Young-diagram inequalities for the SU(4) isosceles triangular tube

For each n ∈ ℤ, the sites aₙ, bₙ and cₙ have four states (colours), P swaps two sites, and

H = Σₙ [4 [P(aₙ, aₙ₊₁) + P(bₙ, bₙ₊₁) + P(cₙ, cₙ₊₁)] + 3 [P(aₙ, bₙ) + P(bₙ, cₙ)] + 8 P(aₙ, cₙ)].

Bound the ground-state energy per cell, e, in exact rationals.

Bounds are rounded outwards (lower ones down, upper ones up), but values after ≈ are rounded to the nearest. The gap and percentages come from the printed bounds.

Averaged over n, let x = ⟨P(aₙ, aₙ₊₁) + P(cₙ, cₙ₊₁)⟩/2, y = ⟨P(bₙ, bₙ₊₁)⟩, z = ⟨P(aₙ, bₙ) + P(bₙ, cₙ)⟩/2 and u = ⟨P(aₙ, cₙ)⟩, so that e = 8x + 4y + 6z + 8u. A block here is two groups of sites, with one coupling inside each and one between them. The sum P(A) of all swaps in a group equals Σ(column − row) over the boxes of its Young diagram, which has at most four rows and is written by row lengths. The swaps across are P(A; B) = P(A ∪ B) − P(A) − P(B), and α⊗β → γ gives the diagrams of A, B and A ∪ B. A block's lowest level, averaged over its images under the lattice's symmetries, is a linear inequality on the means, and a linear program combines these.

Single bonds give x ≥ −1, y ≥ −1, z ≥ −1 and u ≥ −1, so e ≥ −8 − 4 − 6 − 8 = −26. Such blocks of three or four gain nothing in x, y, z and u alone.

Blocks of five sites:
- P(a₁, b₂, c₂, a₃; a₂) is least for [211]⊗[1] → [2111], at −5 + 2 = −3, so 2x + z + u ≥ −3 (the last optimum had −4).
- P(b₁, a₂, c₂, b₃; b₂) is least for [211]⊗[1] → [2111], at −5 + 2 = −3, so y + z ≥ −3/2 (was −2).
Then e = 4(2x + z + u) + 2y + 2(y + z) + 4u ≥ −12 − 2 − 3 − 4 = −21. An optimal point is x = −3/4, y = −1, z = −1/2, u = −1. Such blocks of six gain nothing in x, y, z and u alone.

Bring in the uncoupled p = ⟨P(aₙ, cₙ₊₁) + P(cₙ, aₙ₊₁)⟩/2, which must cancel in the end:
- P(a₁, c₁, b₂, c₂, a₃; a₂) is least for [221]⊗[1] → [2211], at −5 + 2 = −3, tied with [311]⊗[1] → [3111], so 2x + z + u + p ≥ −3.
- 2P(c₁, a₂; a₁) − P(c₁, a₂) is least for [11]⊗[1] → [111], at 2(−3 + 1) − (−1) = −3, tied with [2]⊗[1] → [21], so 2x + 2u − p ≥ −3.
Then e = 2(2x + z + u + p) + 2(2x + 2u − p) + 4(y + z) + 2u ≥ −6 − 6 − 6 − 2 = −20. An optimal point is x = −7/12, y = −5/6, z = −2/3, u = −1, p = −1/6.

Bring in the uncoupled q = ⟨P(aₙ, bₙ₊₁) + P(bₙ, aₙ₊₁) + P(bₙ, cₙ₊₁) + P(cₙ, bₙ₊₁)⟩/4, r = ⟨P(aₙ, aₙ₊₂) + P(cₙ, cₙ₊₂)⟩/2 and t = ⟨P(bₙ, bₙ₊₂)⟩, which must cancel in the end:
- P(a₁, b₁, c₁, a₂, b₂, c₂) is least in [2211], at −1 − 2 − 3 + 1 = −5, so 2x + y + 4z + 2u + 2p + 4q ≥ −5.
- 4P(a₁, b₂, c₂, a₃; a₂) − P(a₁, b₂, c₂, a₃) is least for [211]⊗[1] → [2111], at 4(−5 + 2) − (−2) = −10, tied with [31]⊗[1] → [311] and [4]⊗[1] → [41], so 8x + 3z + 4u − 2p − 2q − r ≥ −10.
- 2P(c₁, a₂, a₃; a₁, c₂) − P(a₁, c₂) is least for [111]⊗[2] → [2111], at 2(−5 + 3 − 1) − 1 = −7, tied with [21]⊗[11] → [2111] and [21]⊗[2] → [221], so 4x + 4u + p + 2r ≥ −7.
- 2P(c₁, b₂; b₁) − P(c₁, b₂) is least for [11]⊗[1] → [111], at 2(−3 + 1) − (−1) = −3, tied with [2]⊗[1] → [21], so 2y + 2z − q ≥ −3.
- 3P(b₁, a₂, b₃; b₂) − P(b₁, a₂, b₃) is least for [111]⊗[1] → [1111], at 3(−6 + 3) − (−3) = −6, tied with [21]⊗[1] → [211] and [3]⊗[1] → [31], so 6y + 3z − 2q − t ≥ −6.
- P(b₁, b₃) is ±1, so t ≥ −1.
Then e = (160/267)(2x + y + 4z + 2u + 2p + 4q) + (56/89)(8x + 3z + 4u − 2p − 2q − r) + (68/267)(2x + 2u − p) + (28/89)(4x + 4u + p + 2r) + (4/267)(2y + 2z − q) + (50/89)(6y + 3z − 2q − t) + (224/89)u + (50/89)t ≥ −800/267 − 560/89 − 68/89 − 196/89 − 4/89 − 300/89 − 224/89 − 50/89 = −5006/267 ≈ −18.7491. An optimal point is x = −47/89, y = −209/267, z = −151/267, u = −1, p = −5/89, q = 27/89, r = −37/89, t = −1.

All two-group blocks of up to six among seven consecutive sites (ordered a₁, b₁, c₁, a₂, …), with 10 unknowns, give e ≥ −18.7384 from 9 inequalities, a separate certificate that is not printed. The uncoupled p, q, r and t were picked with hindsight, by trying subsets of the means in this program's certificate.

From above, take products of antisymmetrized blocks. A swap is −1 inside one, and between blocks its mean is the chance of equal colours. Periods of 1, 2, 3 and 4 cells were searched.
- Single sites, repeated every two cells: give colour 1 to a₁, b₂, colour 2 to b₁, a₂, colour 3 to c₁ and colour 4 to c₂. Then x = 0, y = 0, z = 0 and u = 0, so e ≤ 0.
- Pairs, repeated every four cells: antisymmetrize a₁c₁ in colours {1, 2}, a₂c₂ in colours {3, 4}, b₂b₃ in colours {1, 2}, a₃c₃ in colours {1, 2}, a₄c₄ in colours {3, 4} and b₄b₅ in colours {3, 4}. Then x = 0, y = (2×0 − 2×1)/4 = −1/2, z = (4×0 + 4×1/2)/8 = 1/4 and u = −1, so e ≤ −17/2 = −8.5.
- Up to four sites, repeated every four cells: antisymmetrize a₁b₁c₁b₂ in a singlet, a₂c₂a₃c₃ in a singlet and b₃a₄b₄c₄ in a singlet. Then x = (6×1/4 − 2×1)/8 = −1/16, y = (−2×1 + 2×1/4)/4 = −3/8, z = (−4×1 + 4×1/4)/8 = −3/8 and u = −1, so e ≤ −49/4 = −12.25.

Numerically, weighted clusters of 8 sites certify e ≥ −17.622 (1 s for the best cluster tried), and a matrix-product state of bond dimension 32 certifies e ≤ −14.300 (26 s). The gap between the rational bounds −18.7384 (from all two-group blocks) and −49/4 is 6.49, about 31% of the best upper bound's depth below the infinite-temperature energy of 6.5.

The matrix-product state has x = −0.245, y = −0.386, z = −0.511, u = −0.966, p = −0.094, q = 0.339, r = 0.259 and t = 0.029 (uncertified).

With coupling J on the u bonds, e = 8x + 4y + 6z + Ju. Keep to coupled pairs. Other blocks then matter too:
- 2P(a₁, c₁; b₁) − P(a₁, c₁) is least for [11]⊗[1] → [111], at 2(−3 + 1) − (−1) = −3, tied with [2]⊗[1] → [21], so 4z − u ≥ −3.

J | optimal x, y, z, u | e ≥
0 to 2 | −1, −7/10, −4/5, −1/5 | −78/5 − (1/5)J
2 to 4 | −1, −1, −1/2, −1/2 | −15 − (1/2)J
4 to 16 | −3/4, −1, −1/2, −1 | −13 − J